Three-index conditions on a few orbitals: H₂NSi⁻ with N–H at 1.7 Å, (10e, 9o)

The model geometry is planar C2v, with these bond lengths in Å: Si–N 1.77; each N–H 1.02. Angle: H1–N–H2 109°. From there N–H1 and N–H2 are set to 1.7 Å, the pieces moving rigidly. H is the Coulomb Hamiltonian of 10 electrons in the 9 natural orbitals of a ¹A₁ CASSCF/cc-pVDZ solution, with 7 inner orbitals (4 a₁, 2 b₁, 1 b₂) kept full. This finite model is defined by its integrals in double precision, and its lower bounds say nothing about the continuum.

Orbitals (C2v labels; main atomic weights):
1 (a₁): σ(Si–N); N 2s 70%, Si 3s 18%
2 (a₁): nonbonding; Si 3s 66%, N 2s 11%
3 (b₂): mixed; Si 3p 50%, N 2p 44%
4 (a₁): σ(Si–N, N–H); N 2p 48%, H 1s 26%
5 (b₂): nonbonding; H 1s 72%, Si 3p 21%
6 (a₁): σ*(N–H); H 1s 65%, N 2p 15%
7 (b₂): σ*(N–H); N 2p 50%, Si 3p 28%
8 (b₁): π*(Si–N); Si 3p 72%, N 2p 11%, non-valence 17%
9 (a₁): σ*(Si–N); Si 3p 52%, N 2p 24%

The determinant Φ with occupations |222220000⟩ lies at −344.1948 hartree. E is H's lowest singlet eigenvalue, in millihartree (mEh) from there, and −E will be called the correlation energy. On which orbitals must T1 and T2′ be imposed to mend the DQG lower bound?

Energy bounds are rounded outwards (lower ones down, upper ones up). The gaps and percentages that follow come from the printed numbers.

⟨H⟩ is linear in the one- and two-electron density matrices (the moments), so its minimum under conditions that every state obeys is a lower bound, here certified in interval arithmetic. The minimizing moments are called the optimum. With annihilators a, occupations n = a†a and their total N, ⟨B†B⟩ ≥ 0 for any linear combination B of monomials aa (D), a†a† (Q) or a†a (G). For aaa (T1) or a†aa (T2), the three-electron terms cancel in ⟨B†B + BB†⟩ ≥ 0. T2′ is ⟨B†B + CC†⟩ ≥ 0, where C is of type a†aa and B adds single annihilators to it. The moments are spin-invariant, and obey the sum rules ⟨X(N − 10)⟩ = ⟨XS_z⟩ = 0 for X = 1 or a†a.

Full CI (1,506 ¹A₁ functions) gives a state Ψ with the leading weights |222220000⟩ 0.713, |222202000⟩ 0.145, |222111100⟩ 0.044, |220220200⟩ 0.017, |221120101⟩ 0.0093, |202220020⟩ 0.0071 and occupations 1.988, 1.961, 1.922, 1.895, 1.619, 0.403, 0.138, 0.038, 0.036. Another singlet lies only about 44 mEh higher, so an optimum may resemble a mixture of states more than Ψ. Ψ proves E ≤ −168.91 and is numerically exact, so a lower bound's gap to that is its own slack. DQG gives E ≥ −204.0 in 0.3 s, a gap of 35.09 mEh, or 21% of the correlation energy.

Restricted to k orbitals, T1 and T2′ are matrices with one row for each operator, or k(2k² − k + 1) spin-adapted rows. The DQG optimum, with (uncertified) occupations 1.979, 1.940, 1.844, 1.880, 1.565, 0.499, 0.172, 0.075, 0.046, violates them by over 10⁻⁵ on 11 of the 36 pairs, 71 of the 84 triples and 126 of the 126 quadruples of orbitals. An eigenvalue is the least value of a condition's mean square over B with coefficients of norm 1. Each line below adds the conditions on one of the most violated sets to DQG, or on all sets of a size at once, as separate matrices.
orbitals | rows | lowest eigenvalue | E ≥ | DQG gap closed
{6,8} | 14 | −0.015 | −203.3 | 2.0%
{7,8} | 14 | −0.012 | −203.8 | 0.6%
{3,6,7} | 48 | −0.025 | −203.2 | 2.3%
{5,7,8} | 48 | −0.019 | −203.6 | 1.1%
{6,7,8} | 48 | −0.018 | −203.3 | 2.0%
{3,4,6,7} | 116 | −0.028 | −202.9 | 3.1%
{3,5,6,7} | 116 | −0.027 | −202.2 | 5.1%
{2,3,6,7} | 116 | −0.027 | −203.0 | 2.8%
{3,6,7,9} | 116 | −0.026 | −203.1 | 2.6%
all pairs | 504 | – | −203.1 | 2.6%
all triples | 4032 | – | −200.8 | 9.1%

Now grow the best of those quadruples, 3 [mixed], 5 [nonbonding] and 6, 7 [σ*(N–H)], by adding each time the orbital that exposes the lowest eigenvalue. The DQG optimum violates T1 on the set. For B = a₆↓a₆↑a₅↑ (braces are anticommutators), {B†, B} = n₅↑n₆↑n₆↓ + (1−n₅↑)(1−n₆↑)(1−n₆↓) = 1 − n₅↑ − n₆↑ − n₆↓ + n₅↑n₆↑ + n₅↑n₆↓ + n₆↑n₆↓ has the mean 0.016 in Ψ, but −0.007 in that optimum.
The DQG optimum violates T2′ on the set. For B = a†₆↓a₇↑a₃↑, {B†, B} = n₃↑(1−n₆↓)n₇↑ + (1−n₃↑)n₆↓(1−n₇↑) = n₆↓ − n₃↑n₆↓ + n₃↑n₇↑ − n₆↓n₇↑ has the mean 0.011 in Ψ, but −0.017 in that optimum. With 116 rows on {3,5,6,7} (0.3 s), E ≥ −202.2: 5.1% of the DQG gap is closed.

Adding orbital 1, 2, 4, 8 or 9 would expose an eigenvalue of −0.0054, −0.013, −0.026, −0.016 or −0.0066, so 4 [σ(Si–N, N–H)] is next. The previous optimum violates T1 on the enlarged set. Take B₁ = a₆↑a₄↑a₃↑ and B₂ = a₇↑a₅↑a₃↑.
rounded mean of | Ψ | optimum
{B₁†, B₁} = n₃↑n₄↑n₆↑ + (1−n₃↑)(1−n₄↑)(1−n₆↑) = 1 − n₃↑ − n₄↑ − n₆↑ + n₃↑n₄↑ + n₃↑n₆↑ + n₄↑n₆↑ | 0.163 | 0.174
{B₂†, B₂} = n₃↑n₅↑n₇↑ + (1−n₃↑)(1−n₅↑)(1−n₇↑) | 0.010 | 0.003
{B₁†, B₂} = [n₃↑ + (1−n₃↑)]a†₄↑a†₆↑a₇↑a₅↑ = a†₄↑a†₆↑a₇↑a₅↑ | 0.035 | 0.037
In the last column the cross term's size exceeds the Cauchy–Schwarz limit √(0.174×0.003) = 0.023. For B = B₁ − 4B₂, ⟨B†B + BB†⟩ = 0.174 + 16×0.003 − 8×0.037 = −0.074, against 0.043 in Ψ.
The previous optimum violates T2′ on the enlarged set. Take B₁ = a†₇↓a₆↑a₃↑, B₂ = a†₅↓a₄↑a₃↑, B₃ = a†₇↓a₇↑a₄↑ and B₄ = a†₆↓a₇↑a₃↑.
rounded mean of | Ψ | optimum
{B₁†, B₁} = n₃↑n₆↑(1−n₇↓) + (1−n₃↑)(1−n₆↑)n₇↓ = n₇↓ + n₃↑n₆↑ − n₃↑n₇↓ − n₆↑n₇↓ | 0.1807 | 0.1887
{B₂†, B₂} = n₃↑n₄↑(1−n₅↓) + (1−n₃↑)(1−n₄↑)n₅↓ | 0.1591 | 0.1647
{B₃†, B₃} = n₄↑n₇↑(1−n₇↓) + (1−n₄↑)(1−n₇↑)n₇↓ | 0.0431 | 0.0493
{B₄†, B₄} = n₃↑(1−n₆↓)n₇↑ + (1−n₃↑)n₆↓(1−n₇↑) | 0.0114 | 0.0051
{B₁†, B₂} = [n₃↑ + (1−n₃↑)]a†₅↓a†₆↑a₇↓a₄↑ = a†₅↓a†₆↑a₇↓a₄↑ | 0.0037 | 0.0066
{B₁†, B₃} = [(1−n₇↓) + n₇↓]a†₃↑a†₆↑a₇↑a₄↑ = a†₃↑a†₆↑a₇↑a₄↑ | −0.0040 | −0.0119
{B₁†, B₄} = −[n₃↑ + (1−n₃↑)]a†₆↑a†₆↓a₇↓a₇↑ = −a†₆↑a†₆↓a₇↓a₇↑ | −0.0217 | −0.0216
{B₂†, B₃} = −[n₄↑ + (1−n₄↑)]a†₃↑a†₇↓a₇↑a₅↓ = −a†₃↑a†₇↓a₇↑a₅↓ | −0.0018 | −0.0042
{B₂†, B₄} = [n₃↑ + (1−n₃↑)]a†₄↑a†₆↓a₇↑a₅↓ = a†₄↑a†₆↓a₇↑a₅↓ | −0.0163 | −0.0181
{B₃†, B₄} = −[n₇↑ + (1−n₇↑)]a†₄↑a†₆↓a₇↓a₃↑ = −a†₄↑a†₆↓a₇↓a₃↑ | −0.0001 | −0.0097
For B = B₁ + B₂ + 2B₃ + 7B₄, the last column gives ⟨B†B + BB†⟩ = 0.1887 + 0.1647 + 4×0.0493 + 49×0.0051 + 2×0.0066 − 4×0.0119 − 14×0.0216 − 4×0.0042 − 14×0.0181 − 28×0.0097 = −0.0781, against 0.5202 in Ψ. With 230 rows on {3,4,5,6,7} (0.4 s), E ≥ −199.1: 14% of the DQG gap is closed.

Adding orbital 1, 2, 8 or 9 would expose an eigenvalue of −0.0058, −0.017, −0.012 or −0.018, so 9 [σ*(Si–N)] is next. The previous optimum violates T1 on the enlarged set. Take B₁ = a₆↑a₄↑a₃↑, B₂ = a₇↑a₆↑a₄↑, B₃ = a₇↑a₅↑a₃↑ and B₄ = a₉↑a₄↑a₃↑.
rounded mean of | Ψ | optimum
{B₁†, B₁} = n₃↑n₄↑n₆↑ + (1−n₃↑)(1−n₄↑)(1−n₆↑) = 1 − n₃↑ − n₄↑ − n₆↑ + n₃↑n₄↑ + n₃↑n₆↑ + n₄↑n₆↑ | 0.1629 | 0.1698
{B₂†, B₂} = n₄↑n₆↑n₇↑ + (1−n₄↑)(1−n₆↑)(1−n₇↑) | 0.0177 | 0.0182
{B₃†, B₃} = n₃↑n₅↑n₇↑ + (1−n₃↑)(1−n₅↑)(1−n₇↑) | 0.0103 | 0.0074
{B₄†, B₄} = n₃↑n₄↑n₉↑ + (1−n₃↑)(1−n₄↑)(1−n₉↑) | 0.0049 | 0.0020
{B₁†, B₂} = [n₄↑n₆↑ − (1−n₄↑)(1−n₆↑)]a†₃↑a₇↑ = −(1 − n₄↑ − n₆↑)a†₃↑a₇↑ | −0.0078 | −0.0085
{B₁†, B₃} = [n₃↑ + (1−n₃↑)]a†₄↑a†₆↑a₇↑a₅↑ = a†₄↑a†₆↑a₇↑a₅↑ | 0.0355 | 0.0334
{B₁†, B₄} = [n₃↑n₄↑ − (1−n₃↑)(1−n₄↑)]a†₆↑a₉↑ = −(1 − n₃↑ − n₄↑)a†₆↑a₉↑ | −0.0032 | −0.0058
{B₂†, B₃} = [n₇↑ + (1−n₇↑)]a†₄↑a†₆↑a₅↑a₃↑ = a†₄↑a†₆↑a₅↑a₃↑ | −0.0017 | −0.0054
{B₂†, B₄} = −[n₄↑ + (1−n₄↑)]a†₆↑a†₇↑a₉↑a₃↑ = −a†₆↑a†₇↑a₉↑a₃↑ | 0.0027 | 0.0048
{B₃†, B₄} = [n₃↑ + (1−n₃↑)]a†₅↑a†₇↑a₉↑a₄↑ = a†₅↑a†₇↑a₉↑a₄↑ | −0.0003 | 0.0006
For B = B₁ − 2B₂ − 4B₃ + 4B₄, the last column gives ⟨B†B + BB†⟩ = 0.1698 + 4×0.0182 + 16×0.0074 + 16×0.0020 + 4×0.0085 − 8×0.0334 − 8×0.0058 − 16×0.0054 − 16×0.0048 − 32×0.0006 = −0.0690, against 0.1377 in Ψ.
The previous optimum violates T2′ on the enlarged set. Take B₁ = a†₄↓a₉↑a₃↑ and B₂ = a†₉↓a₉↑a₇↑.
rounded mean of | Ψ | optimum
{B₁†, B₁} = n₃↑(1−n₄↓)n₉↑ + (1−n₃↑)n₄↓(1−n₉↑) = n₄↓ − n₃↑n₄↓ + n₃↑n₉↑ − n₄↓n₉↑ | 0.0328 | 0.0533
{B₂†, B₂} = n₇↑n₉↑(1−n₉↓) + (1−n₇↑)(1−n₉↑)n₉↓ | 0.0094 | 0.0021
{B₁†, B₂} = [n₉↑ + (1−n₉↑)]a†₃↑a†₉↓a₇↑a₄↓ = a†₃↑a†₉↓a₇↑a₄↓ | −0.0118 | −0.0163
In the last column the cross term's size exceeds the Cauchy–Schwarz limit √(0.0533×0.0021) = 0.0106. For B = B₁ + 3B₂, ⟨B†B + BB†⟩ = 0.0533 + 9×0.0021 − 6×0.0163 = −0.0256, against 0.0466 in Ψ. With 402 rows on {3,4,5,6,7,9} (0.7 s), E ≥ −195.3: 25% of the DQG gap is closed.

Adding orbital 1, 2 or 8 would expose an eigenvalue of −0.0092, −0.024 or −0.014, so 2 [nonbonding] is next. With 644 rows on {2,3,4,5,6,7,9} (1.5 s), E ≥ −187.89: 46% of the DQG gap is closed.

Adding orbital 1 or 8 would expose an eigenvalue of −0.016 or −0.0092, so 1 [σ(Si–N)] is next. With 968 rows on {1,2,3,4,5,6,7,9} (4.1 s), E ≥ −175.24: 82% of the DQG gap is closed.

Orbital 8 [π*(Si–N)] comes last. With 1,386 rows on {1,2,3,4,5,6,7,8,9} (5.8 s), E ≥ −171.41: 93% of the DQG gap is closed, and 2.50 mEh (1.5% of the correlation energy) is left.

Leaving one orbital out loses part of the full gain, from DQG to T1 and T2′ on all orbitals:
orbital | occupation in Ψ | E ≥ | share of the full gain lost
1 [σ(Si–N)] | 1.988 | −185.33 | 43%
2 [nonbonding] | 1.961 | −188.61 | 53%
3 [mixed] | 1.922 | −190.1 | 57%
4 [σ(Si–N, N–H)] | 1.895 | −193.7 | 68%
5 [nonbonding] | 1.619 | −190.2 | 58%
6 [σ*(N–H)] | 0.403 | −190.9 | 60%
7 [σ*(N–H)] | 0.138 | −192.0 | 63%
8 [π*(Si–N)] | 0.038 | −175.24 | 12%
9 [σ*(Si–N)] | 0.036 | −186.66 | 47%

So 8 of the 9 orbitals, with 70% of the rows, bring 88% of what all 9 gain.